The Neumann gap of a polyomino of 21 squares

· A · · · · · ·
· B C · · · · ·
· D E · · · · ·
· F G H I · · ·
J K L M N O P Q
R S T · · · · ·
· · U · · · · ·

With ∂ψ/∂n = 0 on the boundary of these 21 unit squares, the continuum −∇² has λ₁ = 0. Bound λ₂. Where is its eigenfunction steepest?

Bounds are rounded outwards (lower ones down, upper ones up). Widths come from the printed bounds.

Let m be the mean of ψ on a square. Over adjacent pairs, Σ(m − m′)² ≤ ∫|∇ψ|², and the variance within the squares is at most ∫|∇ψ|²/π². Adding the variances between and within them gives 1/λ₂ ≤ 1/a + 1/π², where a is the gap of the squares' graph Laplacian.

Dropping BD, DF, FK, HM, IN, RS and ST leaves a tree. Join every pair of squares by its path. By Cauchy–Schwarz, 21/a is at most the largest total length of the paths through one link.

link | smaller side | sizes | each side's summed distances to it | total length
GL | ABCDEFGHI | 9, 12 | 16, 26 | 9×12 + 12×16 + 9×26 = 534
LM | MNOPQ | 5, 16 | 10, 36 | 5×16 + 16×10 + 5×36 = 420
EG | ABCDE | 5, 16 | 7, 42 | 5×16 + 16×7 + 5×42 = 402
MN | NOPQ | 4, 17 | 6, 52 | 4×17 + 17×6 + 4×52 = 378
NO | OPQ | 3, 18 | 3, 69 | 3×18 + 18×3 + 3×69 = 315
KL | JKRS | 4, 17 | 4, 43 | 4×17 + 17×4 + 4×43 = 308
CE | ABC | 3, 18 | 3, 59 | 3×18 + 18×3 + 3×59 = 285
OP | PQ | 2, 19 | 1, 87 | 2×19 + 19×1 + 2×87 = 231
BC | AB | 2, 19 | 1, 77 | 2×19 + 19×1 + 2×77 = 211
JK | JR | 2, 19 | 1, 61 | 2×19 + 19×1 + 2×61 = 179
GH | HI | 2, 19 | 1, 51 | 2×19 + 19×1 + 2×51 = 159
LT | TU | 2, 19 | 1, 48 | 2×19 + 19×1 + 2×48 = 153
PQ | Q | 1, 20 | 0, 106 | 20 + 106 = 126
AB | A | 1, 20 | 0, 96 | 20 + 96 = 116
JR | R | 1, 20 | 0, 80 | 20 + 80 = 100
HI | I | 1, 20 | 0, 70 | 20 + 70 = 90
TU | U | 1, 20 | 0, 67 | 20 + 67 = 87
DE | D | 1, 20 | 0, 64 | 20 + 64 = 84
KS | S | 1, 20 | 0, 63 | 20 + 63 = 83
FG | F | 1, 20 | 0, 53 | 20 + 53 = 73

So a ≥ 7/178 and λ₂ ≥ 0.0391. The full Laplacian has the diagonal (1, 3, 2, 3, 3, 3, 4, 3, 2, 2, 4, 4, 3, 3, 2, 2, 1, 2, 3, 3, 1). With 0.123 taken off it, the pivots are 0.877, 1.74, 1.30, 2.05, 1.09, 1.93, 1.56, 2.24, 1.43, 1.88, 2.19, 1.59, 0.570, −2.88, 2.22, 1.43, 0.176, 1.20, 1.06, 1.15, 0.0055. Only N's is negative, so a > 0.123 and λ₂ ≥ 0.121. From above, try a bilinear ψ with these corner values:

 · −9 −9  ·  ·  ·  ·  ·  ·
 · −8 −8 −7  ·  ·  ·  ·  ·
 · −7 −7 −6  ·  ·  ·  ·  ·
 · −6 −5 −2  4  5  ·  ·  ·
−6 −5 −4 −1  4  9 17 22 24
−6 −5 −4 −2  4 11 17 22 24
−6 −5 −4 −4  ·  ·  ·  ·  ·
 ·  · −5 −5  ·  ·  ·  ·  ·

Summed from A to U, ∫|∇ψ|² = (6 + 6 + 12 + 16 + 82 + 12 + 60 + 184 + 94 + 6 + 6 + 40 + 184 + 226 + 304 + 150 + 24 + 6 + 6 + 16 + 6)/6 = 241, ∫ψ² = (2604 + 2028 + 1770 + 1414 + 940 + 906 + 354 + 148 + 1132 + 1092 + 732 + 292 + 148 + 1876 + 6712 + 13764 + 19056 + 1092 + 732 + 448 + 732)/36 = 4831/3 and ∫ψ = −2. Without its mean, ψ gives λ₂ ≤ 0.150. On triangles of diameter h, Crouzeix–Raviart elements with Liu's correction, and conforming linear ones, give these lower and upper bounds:

h | edges | lower | upper | width/upper | time
1 | 141 | 0.129 | 0.148 | 13% | 10 ms
1/2 | 534 | 0.1343 | 0.1415 | 5.1% | 20 ms
1/4 | 2076 | 0.1363 | 0.1392 | 2.1% | 50 ms
1/8 | 8184 | 0.1371 | 0.1383 | 0.87% | 0.4 s (also bounding λ₃ to λ₆)

As the last mesh also gives λ₃ ≥ 0.258, the level is simple. An accurate trial state spends these percentages of its kinetic energy in each square, uncertified:

 · <1  ·  ·  ·  ·  ·  ·
 ·  1  1  ·  ·  ·  ·  ·
 ·  1  4  ·  ·  ·  ·  ·
 ·  1  6 10  6  ·  ·  ·
<1  1  5 12 17 22 10  1
<1 <1  2  ·  ·  ·  ·  ·
 ·  · <1  ·  ·  ·  ·  ·

M, N and O take 51% of it, on 14% of the area.